# Completing a square for each off-diagonal term: the π electrons of N-methylacetamide

N-methylacetamide (C₃H₇NO, SMILES CNC(C)=O, with its heavy atoms numbered from the left). Bond lengths in Å: C3–O 1.21. We keep 4 electrons in 3 localized RHF/6-31G orbitals, and freeze the other 36. Filled in the mean field: 1 = π(C3–O), 2 = p(N). Empty: 3 = π*(C3–O). Only the repulsion integrals that round to at least 20 millihartree in size are kept, and the mean field of the others is included in h.

H = Σ h_pq E_pq + ½ Σ (pq|rs) (E_pq E_rs − δ_qr E_ps), where E_pq = a†_p↑ a_q↑ + a†_p↓ a_q↓. It is defined by these rounded integrals, in units of 10 millihartree, with h_pq = h_qp and (pq|rs) = (qp|rs) = (rs|pq). Any others are zero.
h11 = −163, h22 = −160, h33 = −124, h12 = −8
(11|11) = 60, (11|22) = 27, (11|33) = 49, (22|22) = 60, (22|33) = 37, (33|33) = 53
(13|13) = 13, (23|23) = 6
(11|13) = −11, (11|23) = 7, (22|13) = 5, (22|23) = −10, (33|12) = 2, (33|13) = 2, (33|23) = 5
(12|13) = 3

Proved bounds are rounded outwards, the gaps between them come from the printed numbers, and a number after “at most” is rounded up. Means, estimates and other approximate numbers below are rounded one at a time, so a list of them can miss its exact total in the last digit, and one that shows as zero may just be small. The bounds and gains that are used to compare choices come from unrounded coefficients, so a proof with rounded ones can differ from them. Choices that are combined are tuned again together, so their gains do not simply add.

The aim is to bound the lowest energy E with two up and two down electrons from below, by using the Cauchy–Schwarz inequality to trade every term that moves electrons for terms that only count them.

## A trial state

H is small enough to diagonalize numerically, so we use the ground state and its energy to choose a short trial state, allowing up to nine configurations and 30 determinants in all. For an upper bound, mix these configurations, where |↑2↓⟩ means a†_1↑ a†_2↑ a†_2↓ a†_3↓ acting on the vacuum, and so on:
φ1 = |220⟩
φ2 = |022⟩
φ3 = |202⟩
φ4 = |↑2↓⟩ − |↓2↑⟩
φ5 = |2↑↓⟩ − |2↓↑⟩
The determinant |220⟩ has the energy −2·163 − 2·160 + 60 + 60 + 4·27 = −418. By the Slater–Condon rules, the lower triangle of ⟨φi|H + 418|φj⟩ is
φ1: 0
φ2: 13, 99
φ3: 6, 0, 127
φ4: −2, 24, 0, 110
φ5: 2, −6, 32, 12, 100
Take ψ = 50 φ1 − 7 φ2 − 2 φ3 + 2 φ4 − φ5. Then ⟨ψ|H + 418|ψ⟩ = −5677 and ⟨ψ|ψ⟩ = 2563, so E ≤ −418 − 5677/2563 ≤ −420.21.

## The terms to pay for

Write a1 = a_1↑ and b1 = a_1↓, x1 = a1†a1 and y1 = b1†b1 for their occupations, x1′ = 1 − x1, and so on. Let D be the part of H that is diagonal in these occupations. The ground state can be taken even or odd under reversing all spins. Then a term and its mirror image have the same mean, so we add their coefficients, and we average over each determinant and its mirror image. Measured from −418, D has the values
|220⟩ 0, |↑2↓⟩ 42, |2↑↓⟩ 44, |↑↓2⟩ 80, |022⟩ 99, |202⟩ 127

The amplitude of a single hop can depend on the other occupations. Wherever the hop can act, we can rewrite it by using x + x′ = 1 and the fixed numbers of electrons: the x′ add up to 1 and the y′ add up to 1. We choose the form whose pieces will be cheapest, which usually means factors that are rarely 1 in ψ:
a2†a1: −16 + 4 x3 + 4 y3 becomes −8 y1′ − 8 y2′ − 12 y3′
a3†a1: −22 y1 + 10 x2 + 10 y2 + 4 y3 becomes 24 y1′ − 8 y2′ − 2 y3′
a3†a2: 8 x1 + 14 y1 − 20 y2 + 10 y3 becomes −2 y1′ + 32 y2′ + 2 y3′

The rest of H is then Σ t (X + X†), with these terms.

| term | X | t | 2t ⟨X⟩ in ψ |
| --- | --- | --- | --- |
| 1 | a1†b3†b1a2 | 6 | 0.00 |
| 2 | a1†b3†b1a3 | 13 | 0.04 |
| 3 | a2†b3†b1a1 | 6 | −0.03 |
| 4 | a2†b3†b2a3 | 6 | 0.00 |
| 5 | a3†b3†b1a1 | 13 | −3.55 |
| 6 | a3†b3†b2a2 | 6 | −0.47 |
| 7 | y1′a2†a1 | −8 | 0.00 |
| 8 | y2′a2†a1 | −8 | 0.00 |
| 9 | y3′a2†a1 | −12 | −0.02 |
| 10 | y1′a3†a1 | 24 | −0.26 |
| 11 | y2′a3†a1 | −8 | 0.00 |
| 12 | y3′a3†a1 | −2 | −0.16 |
| 13 | y1′a3†a2 | −2 | 0.00 |
| 14 | y2′a3†a2 | 32 | 0.05 |
| 15 | y3′a3†a2 | 2 | −0.08 |

## Choosing how to factor each term

If X = ±A†B, and α and β are positive with αβ ≥ t², then
α A†A + β B†B + t (X + X†) = (αA ± tB)†(αA ± tB)/α + (β − t²/α) B†B ≥ 0.
So the term can be traded for −α A†A − β B†B, which is diagonal. In a state where these two have the means p and q, the best ratio is α/β = q/p, and the trade costs 2|t| √(pq). We want the factoring with the smallest pq, among those with at most two fermion operators in each factor. To estimate p and q, use ψ, adding 0.001 to the probability of every determinant, without normalizing again, so that none is free.

Term 2, a1†b3†b1a3:
(b3a1)†(b1a3): ⟨x1y3⟩ ≈ 0.0075 and ⟨x3y1⟩ ≈ 0.0075, which costs about 0.20
−(b1†a1)†(b3†a3): ⟨x1y1′⟩ ≈ 0.004 and ⟨x3y3′⟩ ≈ 0.004, which costs about 0.10
(a3†a1)†(b3†b1): ⟨x1x3′⟩ ≈ 0.9804 and ⟨y1y3′⟩ ≈ 0.9804, which costs about 25.49
(b1†b3)†(a1†a3): ⟨y1′y3⟩ ≈ 0.024 and ⟨x1′x3⟩ ≈ 0.024, which costs about 0.62
−(a3†b3)†(a1†b1): ⟨x3′y3⟩ ≈ 0.004 and ⟨x1′y1⟩ ≈ 0.004, which costs about 0.10
(a3†b1†)†(a1†b3†): ⟨x3′y1′⟩ ≈ 0.0026 and ⟨x1′y3′⟩ ≈ 0.0026, which costs about 0.07
Take (a3†b1†)†(a1†b3†).

Term 5, a3†b3†b1a1:
(b3a3)†(b1a1): ⟨x3y3⟩ ≈ 0.0247 and ⟨x1y1⟩ ≈ 0.9818, which costs about 4.05
−(b1†a3)†(b3†a1): ⟨x3y1′⟩ ≈ 0.02112 and ⟨x1y3′⟩ ≈ 0.97781, which costs about 3.74
(a1†a3)†(b3†b1): ⟨x1′x3⟩ ≈ 0.0237 and ⟨y1y3′⟩ ≈ 0.9804, which costs about 3.96
(b1†b3)†(a3†a1): ⟨y1′y3⟩ ≈ 0.0237 and ⟨x1x3′⟩ ≈ 0.9804, which costs about 3.96
−(a1†b3)†(a3†b1): ⟨x1′y3⟩ ≈ 0.02112 and ⟨x3′y1⟩ ≈ 0.97781, which costs about 3.74
(a1†b1†)†(a3†b3†): ⟨x1′y1′⟩ ≈ 0.0201 and ⟨x3′y3′⟩ ≈ 0.9764, which costs about 3.64
Take (a1†b1†)†(a3†b3†).

Term 9, y3′a2†a1:
(b3†a2)†(b3†a1): ⟨x2y3′⟩ ≈ 0.979 and ⟨x1y3′⟩ ≈ 0.978, which costs about 23.48
−(a1†b3†)†(a2†b3†): ⟨x1′y3′⟩ ≈ 0.0026 and ⟨x2′y3′⟩ ≈ 0.0014, which costs about 0.05
(y3′)†(a2†a1): ⟨y3′⟩ ≈ 0.98037 and ⟨x1x2′⟩ ≈ 0.00495, which costs about 1.67
(a1†a2)†(y3′): ⟨x1′x2⟩ ≈ 0.0237 and ⟨y3′⟩ ≈ 0.9804, which costs about 3.66
Take −(a1†b3†)†(a2†b3†).

Term 10, y1′a3†a1:
(b1†a3)†(b1†a1): ⟨x3y1′⟩ ≈ 0.0211 and ⟨x1y1′⟩ ≈ 0.0036, which costs about 0.42
−(a1†b1†)†(a3†b1†): ⟨x1′y1′⟩ ≈ 0.02012 and ⟨x3′y1′⟩ ≈ 0.00256, which costs about 0.34
(y1′)†(a3†a1): ⟨y1′⟩ ≈ 0.02368 and ⟨x1x3′⟩ ≈ 0.98037, which costs about 7.31
(a1†a3)†(y1′): ⟨x1′x3⟩ ≈ 0.0237 and ⟨y1′⟩ ≈ 0.0237, which costs about 1.14
Take −(a1†b1†)†(a3†b1†).

Term 12, y3′a3†a1:
(b3†a3)†(b3†a1): ⟨x3y3′⟩ ≈ 0.004 and ⟨x1y3′⟩ ≈ 0.978, which costs about 0.25
−(a1†b3†)†(a3†b3†): ⟨x1′y3′⟩ ≈ 0.0026 and ⟨x3′y3′⟩ ≈ 0.9764, which costs about 0.20
(y3′)†(a3†a1): ⟨y3′⟩ ≈ 0.980 and ⟨x1x3′⟩ ≈ 0.980, which costs about 3.92
(a1†a3)†(y3′): ⟨x1′x3⟩ ≈ 0.024 and ⟨y3′⟩ ≈ 0.980, which costs about 0.61
Take −(a1†b3†)†(a3†b3†).

## Balancing the squares

Factor the other terms by the same rule. The bound will be the lowest value of what is left of D, so no determinant may be lowered too far. Each proof is tuned with a small margin for rounding and a slight preference for small α and β, which can lower its bound a little. With the ratios that suit ψ, |2↑↓⟩ would be left at about −33.2. Shifting the ratios numerically, to make the lowest value as high as possible, gives these.

| term | t | X | α A†A | β B†B | slack in ψ |
| --- | --- | --- | --- | --- | --- |
| 1 | 6 | (a2†b1†)†(a1†b3†) | 32.5 x2′y1′ | 1.11 x1′y3′ | 0.00 |
| 2 | 13 | (a3†b1†)†(a1†b3†) | 13 x3′y1′ | 13 x1′y3′ | 0.08 |
| 3 | 6 | (a1†b1†)†(a2†b3†) | 3.06 x1′y1′ | 11.8 x2′y3′ | 0.03 |
| 4 | 6 | (a3†b2†)†(a2†b3†) | 6 x3′y2′ | 6 x2′y3′ | 0.01 |
| 5 | 13 | (a1†b1†)†(a3†b3†) | 81 x1′y1′ | 2.09 x3′y3′ | 0.04 |
| 6 | 6 | (a2†b2†)†(a3†b3†) | 88 x2′y2′ | 0.41 x3′y3′ | 0.07 |
| 7 | −8 | −(a1†b1†)†(a2†b1†) | 1.02 x1′y1′ | 63.2 x2′y1′ | 0.02 |
| 8 | −8 | −(a1†b2†)†(a2†b2†) | 26.6 x1′y2′ | 2.41 x2′y2′ | 0.00 |
| 9 | −12 | −(a1†b3†)†(a2†b3†) | 8.89 x1′y3′ | 16.2 x2′y3′ | 0.00 |
| 10 | 24 | −(a1†b1†)†(a3†b1†) | 16.51 x1′y1′ | 34.9 x3′y1′ | 0.11 |
| 11 | −8 | −(a1†b2†)†(a3†b2†) | 31.9 x1′y2′ | 2.01 x3′y2′ | 0.00 |
| 12 | −2 | −(a1†b3†)†(a3†b3†) | 18 x1′y3′ | 0.23 x3′y3′ | 0.10 |
| 13 | −2 | −(a2†b1†)†(a3†b1†) | 10 x2′y1′ | 0.4 x3′y1′ | 0.00 |
| 14 | 32 | −(a2†b2†)†(a3†b2†) | 38.3 x2′y2′ | 26.74 x3′y2′ | 0.12 |
| 15 | 2 | −(a2†b3†)†(a3†b3†) | 24 x2′y3′ | 0.17 x3′y3′ | 0.10 |

What is left of D is
|220⟩ −2.9, |↑2↓⟩ −2.65, |2↑↓⟩ −2.375, |↑↓2⟩ −2.1, |022⟩ −2.59, |202⟩ −1.71
Its lowest value gives E ≥ −418 − 2.9 = −420.9. That is at most 0.69 below the upper bound. The slacks in the table account for 0.68, and determinants that are left above the lowest for 0.01.

## Looking for better squares

No ratios can do much better with these squares, because they can't rule out a mixture of determinants with about these probabilities, each including its mirror image, in which the terms lower the energy by as much as the squares allow:
|220⟩ 0.937, |↑2↓⟩ 0.022, |2↑↓⟩ 0.012, |↑↓2⟩ 0.00076, |022⟩ 0.024, |202⟩ 0.0042
These are rounded, and any under 0.000001 are left out, so they may not add up to exactly 1.

A new square can help only if it rules that mixture out.
- Another factoring can help only if its pq is smaller for the mixture.
- Putting 1 = a†a + aa† between A† and B, for any spin orbital, gives factors with one more fermion operator, which lower fewer determinants.
- A square of two products lets its term lower the energy, whatever its sign in ψ. If the term doesn't really lower the energy, add a third product that cancels the other two on ψ. Its cross terms change other terms' coefficients.

For each term, we scan all the other factorings, and all the ways to insert 1 just once in its present factoring, to find which cost least for the mixture. We also scan the terms' factors for a third product that cancels well. The candidates are the most promising few of each kind, judged by their costs and by the terms' signs in ψ.

With the best unrounded ratios, the squares so far give about −420.86. Here are the candidates that the scan picks, with costs from the unrounded probabilities, and each with the rise from that when all the ratios are balanced again (computed, not proved).
1. Square a3†b1† + a1†b3† − 0.57 a1†b1† for term 2. That term's full cost for the mixture is 0.29, and it contributes 0.04 in ψ. Rise: 0.29.
2. Factor some of term 10 as (b1†a3)†(b1†a1). Its cost for the mixture goes from 0.78 to 0.80. Rise: 0.00.
3. Square a1†b1† − a3†b1† − 2.5 a1†b3† for term 10. That term's full cost for the mixture is 0.78, and it contributes −0.26 in ψ. Rise: 0.28.
4. Factor some of term 14 as (b2†a3)†(b2†a2). Its cost for the mixture goes from 0.32 to 0.35. Rise: 0.00.
5. Square a2†b2† − a3†b2† + 0.06 a3†b3† for term 14. That term's full cost for the mixture is 0.32, and it contributes 0.05 in ψ. Rise: 0.32.
We add them in turn, largest rise first, and keep up to four that each gain more than 0.03 plus 6% of the gap to the upper bound, both alone and on top of those already kept. If together they close less than 15% of that gap, we keep none.
Take candidates 1 and 5, for a bound of about −420.28.

We scan again, and try five candidates, but none raises the bound by as much as 0.01 (computed, not proved).

## The improved proof

With |A|² = A†A, subtract
32|a2†b2† − a3†b2† + 0.06 a3†b3†|², which takes 32 x2′y2′ + 32 x3′y2′ + 0.1152 x3′y3′ from D
13|a3†b1† + a1†b3† − 0.57 a1†b1†|², which takes 13 x3′y1′ + 13 x1′y3′ + 4.2237 x1′y1′ from D
That leaves t = 0 for term 2, t = 4.08 for term 6, t = 9.18 for term 10, t = 0 for term 14 and t = 0.08 for term 15.

| term | t | X | α A†A | β B†B | slack in ψ |
| --- | --- | --- | --- | --- | --- |
| 1 | 6 | (a2†b1†)†(a1†b3†) | 26.7 x2′y1′ | 1.35 x1′y3′ | 0.00 |
| 3 | 6 | (a1†b1†)†(a2†b3†) | 1.56 x1′y1′ | 23.1 x2′y3′ | 0.01 |
| 4 | 6 | (a3†b2†)†(a2†b3†) | 6 x3′y2′ | 6 x2′y3′ | 0.01 |
| 5 | 13 | (a1†b1†)†(a3†b3†) | 90.4 x1′y1′ | 1.87 x3′y3′ | 0.00 |
| 6 | 4.08 | (a2†b2†)†(a3†b3†) | 94 x2′y2′ | 0.18 x3′y3′ | 0.00 |
| 7 | −8 | −(a1†b1†)†(a2†b1†) | 0.79 x1′y1′ | 82 x2′y1′ | 0.02 |
| 8 | −8 | −(a1†b2†)†(a2†b2†) | 24.7 x1′y2′ | 2.6 x2′y2′ | 0.00 |
| 9 | −12 | −(a1†b3†)†(a2†b3†) | 7.2 x1′y3′ | 20 x2′y3′ | 0.00 |
| 10 | 9.18 | −(a1†b1†)†(a3†b1†) | 3.98 x1′y1′ | 21.2 x3′y1′ | 0.01 |
| 11 | −8 | −(a1†b2†)†(a3†b2†) | 21.3 x1′y2′ | 3.01 x3′y2′ | 0.00 |
| 12 | −2 | −(a1†b3†)†(a3†b3†) | 32 x1′y3′ | 0.13 x3′y3′ | 0.02 |
| 13 | −2 | −(a2†b1†)†(a3†b1†) | 8.9 x2′y1′ | 0.45 x3′y1′ | 0.00 |
| 15 | 0.08 | −(a2†b3†)†(a3†b3†) | 2.1 x2′y3′ | 0.01 x3′y3′ | 0.01 |

What is left of D is
|220⟩ −2.3052, |↑2↓⟩ −2.1, |2↑↓⟩ −2.105, |↑↓2⟩ −1.8, |022⟩ −1.9537, |202⟩ −1.6
Its lowest value gives E ≥ −418 − 2.3052 = −420.3052. That is at most 0.10 below the upper bound. The slacks in the table account for 0.08, the squares of three products for 0.00, and determinants that are left above the lowest for 0.01. Rounding accounts for the remaining 0.01.

## Result

So, rounding outwards, −420.31 ≤ E ≤ −420.21 is proved for this Hamiltonian. The window is 0.10 wide (about 1.0 millihartree), against the 2.21 by which the upper bound lies below the lowest determinant. Diagonalizing in floating point gives E ≈ −420.24, which isn't part of the proof.

# The same method for the π electrons of N-methylacetamide with its N–C3 bond stretched to 1.95 Å

N-methylacetamide (C₃H₇NO, SMILES CNC(C)=O, with its heavy atoms numbered from the left), with its N–C3 bond stretched from 1.35 to 1.95 Å. Bond lengths in Å: C3–O 1.21. We keep 4 electrons in 3 localized RHF/6-31G orbitals, and freeze the other 36. Filled in the mean field: 1 = π(C3–O), 2 = p(N). Empty: 3 = π*(C3–O).

H = Σ h_pq E_pq + ½ Σ (pq|rs) (E_pq E_rs − δ_qr E_ps), where E_pq = a†_p↑ a_q↑ + a†_p↓ a_q↓. It is defined by these rounded integrals, in units of 10 millihartree, with h_pq = h_qp and (pq|rs) = (qp|rs) = (rs|pq). Any others are zero.
h11 = −155, h22 = −141, h33 = −116, h12 = −1, h13 = 4, h23 = 1
(11|11) = 59, (11|22) = 21, (11|33) = 51, (22|22) = 62, (22|33) = 25, (33|33) = 55
(13|13) = 15, (23|23) = 2
(11|12) = −1, (11|13) = −11, (11|23) = 4, (22|13) = 3, (22|23) = −7, (33|13) = 2, (33|23) = 4
(12|13) = 2

The aim is to bound the lowest energy E with two up and two down electrons from below, by using the Cauchy–Schwarz inequality to trade every term that moves electrons for terms that only count them.

## A trial state

H is small enough to diagonalize numerically, so we use the ground state and its energy to choose a short trial state, allowing up to nine configurations and 30 determinants in all. For an upper bound, mix these configurations, where |↑2↓⟩ means a†_1↑ a†_2↑ a†_2↓ a†_3↓ acting on the vacuum, and so on:
φ1 = |220⟩
φ2 = |022⟩
φ3 = |↑2↓⟩ − |↓2↑⟩
The determinant |220⟩ has the energy −2·155 − 2·141 + 59 + 62 + 4·21 = −387. By the Slater–Condon rules, the lower triangle of ⟨φi|H + 387|φj⟩ is
φ1: 0
φ2: 15, 86
φ3: −2, 24, 104
Take ψ = 50 φ1 − 9 φ2 + 3 φ3. Then ⟨ψ|H + 387|ψ⟩ = −7494 and ⟨ψ|ψ⟩ = 2599, so E ≤ −387 − 7494/2599 ≤ −389.88.

## The terms to pay for

The ground state can be taken even or odd under reversing all spins. Then a term and its mirror image have the same mean, so we add their coefficients, and we average over each determinant and its mirror image. Measured from −387, D has the values
|220⟩ 0, |2↑↓⟩ 33, |↑2↓⟩ 37, |↑↓2⟩ 70, |022⟩ 86, |202⟩ 133

The amplitude of a single hop can depend on the other occupations. Wherever the hop can act, we can rewrite it by using x + x′ = 1 and the fixed numbers of electrons: the x′ add up to 1 and the y′ add up to 1. We choose the form whose pieces will be cheapest, which usually means factors that are rarely 1 in ψ:
a2†a1: −2 − 2 y1 becomes −2 y1′ − 4 y2′ − 4 y3′
a3†a1: 8 − 22 y1 + 6 x2 + 6 y2 + 4 y3 becomes 24 y1′ − 4 y2′ − 2 y3′
a3†a2: 2 + 4 x1 + 8 y1 − 14 y2 + 8 y3 becomes 22 y2′

The rest of H is then Σ t (X + X†), with these terms.

| term | X | t | 2t ⟨X⟩ in ψ |
| --- | --- | --- | --- |
| 1 | a1†b3†b1a2 | 4 | 0.00 |
| 2 | a1†b3†b1a3 | 15 | 0.10 |
| 3 | a2†b3†b1a1 | 4 | 0.00 |
| 4 | a2†b3†b2a3 | 2 | 0.00 |
| 5 | a3†b3†b1a1 | 15 | −5.19 |
| 6 | a3†b3†b2a2 | 2 | 0.00 |
| 7 | y1′a2†a1 | −2 | 0.00 |
| 8 | y2′a2†a1 | −4 | 0.00 |
| 9 | y3′a2†a1 | −4 | 0.00 |
| 10 | y1′a3†a1 | 24 | −0.50 |
| 11 | y2′a3†a1 | −4 | 0.00 |
| 12 | y3′a3†a1 | −2 | −0.23 |
| 13 | y2′a3†a2 | 22 | 0.00 |

## Choosing how to factor each term

Term 2, a1†b3†b1a3:
(b3a1)†(b1a3): ⟨x1y3⟩ ≈ 0.00746 and ⟨x3y1⟩ ≈ 0.00746, which costs about 0.22
−(b1†a1)†(b3†a3): ⟨x1y1′⟩ ≈ 0.00546 and ⟨x3y3′⟩ ≈ 0.00546, which costs about 0.16
(a3†a1)†(b3†b1): ⟨x1x3′⟩ ≈ 0.9684 and ⟨y1y3′⟩ ≈ 0.9684, which costs about 29.05
(b1†b3)†(a1†a3): ⟨y1′y3⟩ ≈ 0.0376 and ⟨x1′x3⟩ ≈ 0.0376, which costs about 1.13
−(a3†b3)†(a1†b1): ⟨x3′y3⟩ ≈ 0.00546 and ⟨x1′y1⟩ ≈ 0.00546, which costs about 0.16
(a3†b1†)†(a1†b3†): ⟨x3′y1′⟩ ≈ 0.00446 and ⟨x1′y3′⟩ ≈ 0.00446, which costs about 0.13
Take (a3†b1†)†(a1†b3†).

Term 3, a2†b3†b1a1:
(b3a2)†(b1a1): ⟨x2y3⟩ ≈ 0.039 and ⟨x1y1⟩ ≈ 0.966, which costs about 1.55
−(b1†a2)†(b3†a1): ⟨x2y1′⟩ ≈ 0.0366 and ⟨x1y3′⟩ ≈ 0.9639, which costs about 1.50
(a1†a2)†(b3†b1): ⟨x1′x2⟩ ≈ 0.038 and ⟨y1y3′⟩ ≈ 0.968, which costs about 1.53
(b1†b3)†(a2†a1): ⟨y1′y3⟩ ≈ 0.0376 and ⟨x1x2′⟩ ≈ 0.0030, which costs about 0.08
−(a1†b3)†(a2†b1): ⟨x1′y3⟩ ≈ 0.0332 and ⟨x2′y1⟩ ≈ 0.0020, which costs about 0.07
(a1†b1†)†(a2†b3†): ⟨x1′y1′⟩ ≈ 0.032 and ⟨x2′y3′⟩ ≈ 0.001, which costs about 0.05
Take (a1†b1†)†(a2†b3†).

Term 5, a3†b3†b1a1:
(b3a3)†(b1a1): ⟨x3y3⟩ ≈ 0.0352 and ⟨x1y1⟩ ≈ 0.9659, which costs about 5.53
−(b1†a3)†(b3†a1): ⟨x3y1′⟩ ≈ 0.03317 and ⟨x1y3′⟩ ≈ 0.96391, which costs about 5.36
(a1†a3)†(b3†b1): ⟨x1′x3⟩ ≈ 0.03763 and ⟨y1y3′⟩ ≈ 0.96837, which costs about 5.73
(b1†b3)†(a3†a1): ⟨y1′y3⟩ ≈ 0.03763 and ⟨x1x3′⟩ ≈ 0.96837, which costs about 5.73
−(a1†b3)†(a3†b1): ⟨x1′y3⟩ ≈ 0.03317 and ⟨x3′y1⟩ ≈ 0.96391, which costs about 5.36
(a1†b1†)†(a3†b3†): ⟨x1′y1′⟩ ≈ 0.0322 and ⟨x3′y3′⟩ ≈ 0.9629, which costs about 5.28
Take (a1†b1†)†(a3†b3†).

Term 10, y1′a3†a1:
(b1†a3)†(b1†a1): ⟨x3y1′⟩ ≈ 0.0332 and ⟨x1y1′⟩ ≈ 0.0055, which costs about 0.65
−(a1†b1†)†(a3†b1†): ⟨x1′y1′⟩ ≈ 0.0322 and ⟨x3′y1′⟩ ≈ 0.0045, which costs about 0.58
(y1′)†(a3†a1): ⟨y1′⟩ ≈ 0.0376 and ⟨x1x3′⟩ ≈ 0.9684, which costs about 9.16
(a1†a3)†(y1′): ⟨x1′x3⟩ ≈ 0.03763 and ⟨y1′⟩ ≈ 0.03763, which costs about 1.81
Take −(a1†b1†)†(a3†b1†).

Term 12, y3′a3†a1:
(b3†a3)†(b3†a1): ⟨x3y3′⟩ ≈ 0.0055 and ⟨x1y3′⟩ ≈ 0.9639, which costs about 0.29
−(a1†b3†)†(a3†b3†): ⟨x1′y3′⟩ ≈ 0.0045 and ⟨x3′y3′⟩ ≈ 0.9629, which costs about 0.26
(y3′)†(a3†a1): ⟨y3′⟩ ≈ 0.968 and ⟨x1x3′⟩ ≈ 0.968, which costs about 3.87
(a1†a3)†(y3′): ⟨x1′x3⟩ ≈ 0.0376 and ⟨y3′⟩ ≈ 0.9684, which costs about 0.76
Take −(a1†b3†)†(a3†b3†).

## Balancing the squares

Factor the other terms by the same rule. With the ratios that suit ψ, |↑2↓⟩ would be left at about −26.8. Shifting the ratios numerically, to make the lowest value as high as possible, gives these.

| term | t | X | α A†A | β B†B | slack in ψ |
| --- | --- | --- | --- | --- | --- |
| 1 | 4 | (a2†b1†)†(a1†b3†) | 54 x2′y1′ | 0.3 x1′y3′ | 0.00 |
| 2 | 15 | (a3†b1†)†(a1†b3†) | 15 x3′y1′ | 15 x1′y3′ | 0.21 |
| 3 | 4 | (a1†b1†)†(a2†b3†) | 0.54 x1′y1′ | 30 x2′y3′ | 0.02 |
| 4 | 2 | (a3†b2†)†(a2†b3†) | 2 x3′y2′ | 2 x2′y3′ | 0.00 |
| 5 | 15 | (a1†b1†)†(a3†b3†) | 72.2 x1′y1′ | 3.12 x3′y3′ | 0.06 |
| 6 | 2 | (a2†b2†)†(a3†b3†) | 103 x2′y2′ | 0.04 x3′y3′ | 0.04 |
| 7 | −2 | −(a1†b1†)†(a2†b1†) | 0.11 x1′y1′ | 39 x2′y1′ | 0.00 |
| 8 | −4 | −(a1†b2†)†(a2†b2†) | 7.45 x1′y2′ | 2.15 x2′y2′ | 0.00 |
| 9 | −4 | −(a1†b3†)†(a2†b3†) | 0.8 x1′y3′ | 20 x2′y3′ | 0.00 |
| 10 | 24 | −(a1†b1†)†(a3†b1†) | 16.32 x1′y1′ | 35.3 x3′y1′ | 0.13 |
| 11 | −4 | −(a1†b2†)†(a3†b2†) | 10.4 x1′y2′ | 1.54 x3′y2′ | 0.00 |
| 12 | −2 | −(a1†b3†)†(a3†b3†) | 14 x1′y3′ | 0.29 x3′y3′ | 0.10 |
| 13 | 22 | −(a2†b2†)†(a3†b2†) | 30.7 x2′y2′ | 15.77 x3′y2′ | 0.00 |

What is left of D is
|220⟩ −3.45, |2↑↓⟩ −2.655, |↑2↓⟩ −3.2, |↑↓2⟩ 14.575, |022⟩ −3.17, |202⟩ −2.85
Its lowest value gives E ≥ −387 − 3.45 = −390.45. That is at most 0.57 below the upper bound. The slacks in the table account for 0.56, and determinants that are left above the lowest for 0.01.

## Looking for better squares

No ratios can do much better with these squares, because they can't rule out a mixture of determinants with about these probabilities, each including its mirror image, in which the terms lower the energy by as much as the squares allow:
|220⟩ 0.923, |2↑↓⟩ 0.0013, |↑2↓⟩ 0.036, |↑↓2⟩ 0.00011, |022⟩ 0.039, |202⟩ 0.00034
These are rounded, and any under 0.000001 are left out, so they may not add up to exactly 1.

With the best unrounded ratios, the squares so far give about −390.42. Here are the candidates that the scan picks, with costs from the unrounded probabilities, and each with the rise from that when all the ratios are balanced again (computed, not proved).
1. Square a3†b1† + a1†b3† − 0.67 a1†b1† for term 2. That term's full cost for the mixture is 0.54, and it contributes 0.10 in ψ. Rise: 0.48.
2. Factor some of term 4 as (b2†b3)†(a2†a3). Its cost for the mixture goes from 0.00 to 0.00. Rise: 0.00.
3. Square a1†b3† + a2†b3† − 0.33 a1†b1† for term 9. That term's full cost for the mixture is 0.03, and it contributes 0.00 in ψ. Rise: 0.00.
4. Square a1†b1† − a3†b1† − 2 a1†b3† for term 10. That term's full cost for the mixture is 1.28, and it contributes −0.50 in ψ. Rise: 0.48.
5. Factor some of term 13 as (b2†a3)†(b2†a2). Its cost for the mixture goes from 0.02 to 0.02. Rise: 0.00.
Take candidate 1, for a bound of about −389.94.

We scan again, and try five candidates, but none raises the bound by as much as 0.01 (computed, not proved).

## The improved proof

With |A|² = A†A, subtract
17.9|a3†b1† + a1†b3† − 0.67 a1†b1†|², which takes 17.9 x3′y1′ + 17.9 x1′y3′ + 8.03531 x1′y1′ from D
That leaves t = −2.9 for term 2 and t = 0.014 for term 10.

| term | t | X | α A†A | β B†B | slack in ψ |
| --- | --- | --- | --- | --- | --- |
| 1 | 4 | (a2†b1†)†(a1†b3†) | 21 x2′y1′ | 0.77 x1′y3′ | 0.00 |
| 2 | −2.9 | (a3†b1†)†(a1†b3†) | 2.9 x3′y1′ | 2.9 x1′y3′ | 0.00 |
| 3 | 4 | (a1†b1†)†(a2†b3†) | 0.46 x1′y1′ | 35 x2′y3′ | 0.01 |
| 4 | 2 | (a3†b2†)†(a2†b3†) | 2 x3′y2′ | 2 x2′y3′ | 0.00 |
| 5 | 15 | (a1†b1†)†(a3†b3†) | 80.1 x1′y1′ | 2.81 x3′y3′ | 0.01 |
| 6 | 2 | (a2†b2†)†(a3†b3†) | 108 x2′y2′ | 0.04 x3′y3′ | 0.04 |
| 7 | −2 | −(a1†b1†)†(a2†b1†) | 0.12 x1′y1′ | 36 x2′y1′ | 0.00 |
| 8 | −4 | −(a1†b2†)†(a2†b2†) | 7.23 x1′y2′ | 2.22 x2′y2′ | 0.00 |
| 9 | −4 | −(a1†b3†)†(a2†b3†) | 1.51 x1′y3′ | 10.6 x2′y3′ | 0.01 |
| 10 | 0.014 | −(a1†b1†)†(a3†b1†) | 0.01 x1′y1′ | 0.04 x3′y1′ | 0.00 |
| 11 | −4 | −(a1†b2†)†(a3†b2†) | 8.21 x1′y2′ | 1.95 x3′y2′ | 0.00 |
| 12 | −2 | −(a1†b3†)†(a3†b3†) | 35 x1′y3′ | 0.12 x3′y3′ | 0.01 |
| 13 | 22 | −(a2†b2†)†(a3†b2†) | 24.9 x2′y2′ | 19.44 x3′y2′ | 0.00 |

What is left of D is
|220⟩ −2.97, |2↑↓⟩ −2.495, |↑2↓⟩ −2.46, |↑↓2⟩ 33.78, |022⟩ −2.72531, |202⟩ −2.12
Its lowest value gives E ≥ −387 − 2.97 = −389.97. That is at most 0.09 below the upper bound. The slacks in the table account for 0.08, the squares of three products for 0.00, and determinants that are left above the lowest for 0.01.

## Result

So −389.97 ≤ E ≤ −389.88 is proved for this Hamiltonian. The window is 0.09 wide (about 0.90 millihartree), against the 2.88 by which the upper bound lies below the lowest determinant. Diagonalizing in floating point gives E ≈ −389.92, which isn't part of the proof.

# The same method for the out-of-plane π electrons of N-methylacetamide with its N–C3 bond stretched to 3.50 Å

N-methylacetamide (C₃H₇NO, SMILES CNC(C)=O, with its heavy atoms numbered from the left), with its N–C3 bond stretched from 1.35 to 3.50 Å. Bond lengths in Å: C3–O 1.21. We keep 4 electrons in 3 localized RHF/6-31G orbitals, and freeze the other 36. Filled in the mean field: 1 = π(C3–O), 2 = p(N). Empty: 3 = π*(C3–O).

H = Σ h_pq E_pq + ½ Σ (pq|rs) (E_pq E_rs − δ_qr E_ps), where E_pq = a†_p↑ a_q↑ + a†_p↓ a_q↓. It is defined by these rounded integrals, in units of 10 millihartree, with h_pq = h_qp and (pq|rs) = (qp|rs) = (rs|pq). Any others are zero.
h11 = −149, h22 = −121, h33 = −102, h13 = 9
(11|11) = 61, (11|22) = 13, (11|33) = 51, (22|22) = 64, (22|33) = 14, (33|33) = 56
(13|13) = 15
(11|13) = −12, (22|13) = 1, (22|23) = −1, (33|13) = 2

The aim is to bound the lowest energy E with two up and two down electrons from below, by using the Cauchy–Schwarz inequality to trade every term that moves electrons for terms that only count them.

## A trial state

H is small enough to diagonalize numerically, so we use the ground state and its energy to choose a short trial state, allowing up to nine configurations and 30 determinants in all. For an upper bound, mix these configurations, where |↑2↓⟩ means a†_1↑ a†_2↑ a†_2↓ a†_3↓ acting on the vacuum, and so on:
φ1 = |220⟩
φ2 = |022⟩
φ3 = |↑2↓⟩ − |↓2↑⟩
φ4 = |2↑↓⟩ − |2↓↑⟩
The determinant |220⟩ has the energy −2·149 − 2·121 + 61 + 64 + 4·13 = −363. By the Slater–Condon rules, the lower triangle of ⟨φi|H + 363|φj⟩ is
φ1: 0
φ2: 15, 93
φ3: −2, 26, 108
φ4: −2, 0, 0, 60
Take ψ = 100 φ1 − 17 φ2 + 6 φ3 + 3 φ4. Then ⟨ψ|H + 363|ψ⟩ = −28599 and ⟨ψ|ψ⟩ = 10379, so E ≤ −363 − 28599/10379 ≤ −365.75.

## The terms to pay for

The ground state can be taken even or odd under reversing all spins. Then a term and its mirror image have the same mean, so we add their coefficients, and we average over each determinant and its mirror image. Measured from −363, D has the values
|220⟩ 0, |2↑↓⟩ 30, |↑2↓⟩ 39, |↑↓2⟩ 73, |022⟩ 93, |202⟩ 152

The amplitude of a single hop can depend on the other occupations. Wherever the hop can act, we can rewrite it by using x + x′ = 1 and the fixed numbers of electrons: the x′ add up to 1 and the y′ add up to 1. We choose the form whose pieces will be cheapest, which usually means factors that are rarely 1 in ψ:
a3†a1: 18 − 24 y1 + 2 x2 + 2 y2 + 4 y3 becomes 26 y1′ − 2 y3′
a3†a2: −2 y2 becomes −2 y1′ − 2 y3′

The rest of H is then Σ t (X + X†), with these terms.

| term | X | t | 2t ⟨X⟩ in ψ |
| --- | --- | --- | --- |
| 1 | a1†b3†b1a3 | 15 | 0.10 |
| 2 | a3†b3†b1a1 | 15 | −4.91 |
| 3 | y1′a3†a1 | 26 | −0.51 |
| 4 | y3′a3†a1 | −2 | −0.23 |
| 5 | y1′a3†a2 | −2 | 0.00 |
| 6 | y3′a3†a2 | −2 | −0.12 |

## Choosing how to factor each term

Term 1, a1†b3†b1a3:
(b3a1)†(b1a3): ⟨x1y3⟩ ≈ 0.0083 and ⟨x3y1⟩ ≈ 0.0083, which costs about 0.25
−(b1†a1)†(b3†a3): ⟨x1y1′⟩ ≈ 0.0055 and ⟨x3y3′⟩ ≈ 0.0063, which costs about 0.18
(a3†a1)†(b3†b1): ⟨x1x3′⟩ ≈ 0.9708 and ⟨y1y3′⟩ ≈ 0.9708, which costs about 29.12
(b1†b3)†(a1†a3): ⟨y1′y3⟩ ≈ 0.0343 and ⟨x1′x3⟩ ≈ 0.0343, which costs about 1.03
−(a3†b3)†(a1†b1): ⟨x3′y3⟩ ≈ 0.0063 and ⟨x1′y1⟩ ≈ 0.0055, which costs about 0.18
(a3†b1†)†(a1†b3†): ⟨x3′y1′⟩ ≈ 0.00447 and ⟨x1′y3′⟩ ≈ 0.00447, which costs about 0.13
Take (a3†b1†)†(a1†b3†).

Term 2, a3†b3†b1a1:
(b3a3)†(b1a1): ⟨x3y3⟩ ≈ 0.0318 and ⟨x1y1⟩ ≈ 0.9692, which costs about 5.27
−(b1†a3)†(b3†a1): ⟨x3y1′⟩ ≈ 0.0298 and ⟨x1y3′⟩ ≈ 0.9664, which costs about 5.09
(a1†a3)†(b3†b1): ⟨x1′x3⟩ ≈ 0.03431 and ⟨y1y3′⟩ ≈ 0.97082, which costs about 5.48
(b1†b3)†(a3†a1): ⟨y1′y3⟩ ≈ 0.03431 and ⟨x1x3′⟩ ≈ 0.97082, which costs about 5.48
−(a1†b3)†(a3†b1): ⟨x1′y3⟩ ≈ 0.0298 and ⟨x3′y1⟩ ≈ 0.9664, which costs about 5.09
(a1†b1†)†(a3†b3†): ⟨x1′y1′⟩ ≈ 0.0288 and ⟨x3′y3′⟩ ≈ 0.9645, which costs about 5.00
Take (a1†b1†)†(a3†b3†).

Term 3, y1′a3†a1:
(b1†a3)†(b1†a1): ⟨x3y1′⟩ ≈ 0.02984 and ⟨x1y1′⟩ ≈ 0.00547, which costs about 0.66
−(a1†b1†)†(a3†b1†): ⟨x1′y1′⟩ ≈ 0.0288 and ⟨x3′y1′⟩ ≈ 0.0045, which costs about 0.59
(y1′)†(a3†a1): ⟨y1′⟩ ≈ 0.0343 and ⟨x1x3′⟩ ≈ 0.9708, which costs about 9.49
(a1†a3)†(y1′): ⟨x1′x3⟩ ≈ 0.0343 and ⟨y1′⟩ ≈ 0.0343, which costs about 1.78
Take −(a1†b1†)†(a3†b1†).

Term 4, y3′a3†a1:
(b3†a3)†(b3†a1): ⟨x3y3′⟩ ≈ 0.0063 and ⟨x1y3′⟩ ≈ 0.9664, which costs about 0.31
−(a1†b3†)†(a3†b3†): ⟨x1′y3′⟩ ≈ 0.0045 and ⟨x3′y3′⟩ ≈ 0.9645, which costs about 0.26
(y3′)†(a3†a1): ⟨y3′⟩ ≈ 0.971 and ⟨x1x3′⟩ ≈ 0.971, which costs about 3.88
(a1†a3)†(y3′): ⟨x1′x3⟩ ≈ 0.034 and ⟨y3′⟩ ≈ 0.971, which costs about 0.73
Take −(a1†b3†)†(a3†b3†).

## Balancing the squares

Factor the other terms by the same rule. With the ratios that suit ψ, |↑2↓⟩ would be left at about −24.2. Shifting the ratios numerically, to make the lowest value as high as possible, gives these.

| term | t | X | α A†A | β B†B | slack in ψ |
| --- | --- | --- | --- | --- | --- |
| 1 | 15 | (a3†b1†)†(a1†b3†) | 15 x3′y1′ | 15 x1′y3′ | 0.21 |
| 2 | 15 | (a1†b1†)†(a3†b3†) | 78.3 x1′y1′ | 2.88 x3′y3′ | 0.04 |
| 3 | 26 | −(a1†b1†)†(a3†b1†) | 17.56 x1′y1′ | 38.5 x3′y1′ | 0.11 |
| 4 | −2 | −(a1†b3†)†(a3†b3†) | 15 x1′y3′ | 0.27 x3′y3′ | 0.08 |
| 5 | −2 | −(a2†b1†)†(a3†b1†) | 24 x2′y1′ | 0.17 x3′y1′ | 0.00 |
| 6 | −2 | −(a2†b3†)†(a3†b3†) | 66 x2′y3′ | 0.07 x3′y3′ | 0.01 |

What is left of D is
|220⟩ −3.22, |2↑↓⟩ −3, |↑2↓⟩ −2.835, |↑↓2⟩ 61, |022⟩ −2.86, |202⟩ 152
Its lowest value gives E ≥ −363 − 3.22 = −366.22. That is at most 0.47 below the upper bound. The slacks in the table account for 0.45, and determinants that are left above the lowest for 0.01. Rounding accounts for the remaining 0.01.

## Looking for better squares

No ratios can do much better with these squares, because they can't rule out a mixture of determinants with about these probabilities, each including its mirror image, in which the terms lower the energy by as much as the squares allow:
|220⟩ 0.934, |2↑↓⟩ 0.0017, |↑2↓⟩ 0.031, |↑↓2⟩ 0.0000053, |022⟩ 0.034
These are rounded, and any under 0.000001 are left out, so they may not add up to exactly 1.

With the best unrounded ratios, the squares so far give about −366.17. Here are the candidates that the scan picks, with costs from the unrounded probabilities, and each with the rise from that when all the ratios are balanced again (computed, not proved).
1. Square a3†b1† + a1†b3† − 0.71 a1†b1† for term 1. That term's full cost for the mixture is 0.46, and it contributes 0.10 in ψ. Rise: 0.41.
2. Factor some of term 3 as (b1†a3)†(b1†a1). Its cost for the mixture goes from 1.18 to 1.18. Rise: 0.00.
3. Square a1†b1† − a3†b1† − 1.8 a1†b3† for term 3. That term's full cost for the mixture is 1.18, and it contributes −0.51 in ψ. Rise: 0.41.
4. Factor some of term 6 as (a2†a3)†(y3′). Its cost for the mixture goes from 0.11 to 0.11. Rise: 0.00.
Take candidate 1, for a bound of about −365.76.

We scan again, and try three candidates, but none raises the bound by as much as 0.01 (computed, not proved).

## The improved proof

With |A|² = A†A, subtract
15|a3†b1† + a1†b3† − 0.71 a1†b1†|², which takes 15 x3′y1′ + 15 x1′y3′ + 7.5615 x1′y1′ from D
That leaves t = 0 for term 1 and t = 4.7 for term 3.

| term | t | X | α A†A | β B†B | slack in ψ |
| --- | --- | --- | --- | --- | --- |
| 2 | 15 | (a1†b1†)†(a3†b3†) | 86.4 x1′y1′ | 2.61 x3′y3′ | 0.01 |
| 3 | 4.7 | −(a1†b1†)†(a3†b1†) | 1.45 x1′y1′ | 15.3 x3′y1′ | 0.00 |
| 4 | −2 | −(a1†b3†)†(a3†b3†) | 37 x1′y3′ | 0.11 x3′y3′ | 0.00 |
| 5 | −2 | −(a2†b1†)†(a3†b1†) | 10 x2′y1′ | 0.4 x3′y1′ | 0.00 |
| 6 | −2 | −(a2†b3†)†(a3†b3†) | 65 x2′y3′ | 0.07 x3′y3′ | 0.01 |

What is left of D is
|220⟩ −2.79, |2↑↓⟩ −2.5, |↑2↓⟩ −2.35, |↑↓2⟩ 68, |022⟩ −2.4115, |202⟩ 152
Its lowest value gives E ≥ −363 − 2.79 = −365.79. That is at most 0.04 below the upper bound. The slacks in the table account for 0.02, the squares of three products for 0.00, and determinants that are left above the lowest for 0.01. Rounding accounts for the remaining 0.01.

## Result

So −365.79 ≤ E ≤ −365.75 is proved for this Hamiltonian. The window is 0.04 wide (about 0.40 millihartree), against the 2.75 by which the upper bound lies below the lowest determinant. Diagonalizing in floating point gives E ≈ −365.76, which isn't part of the proof.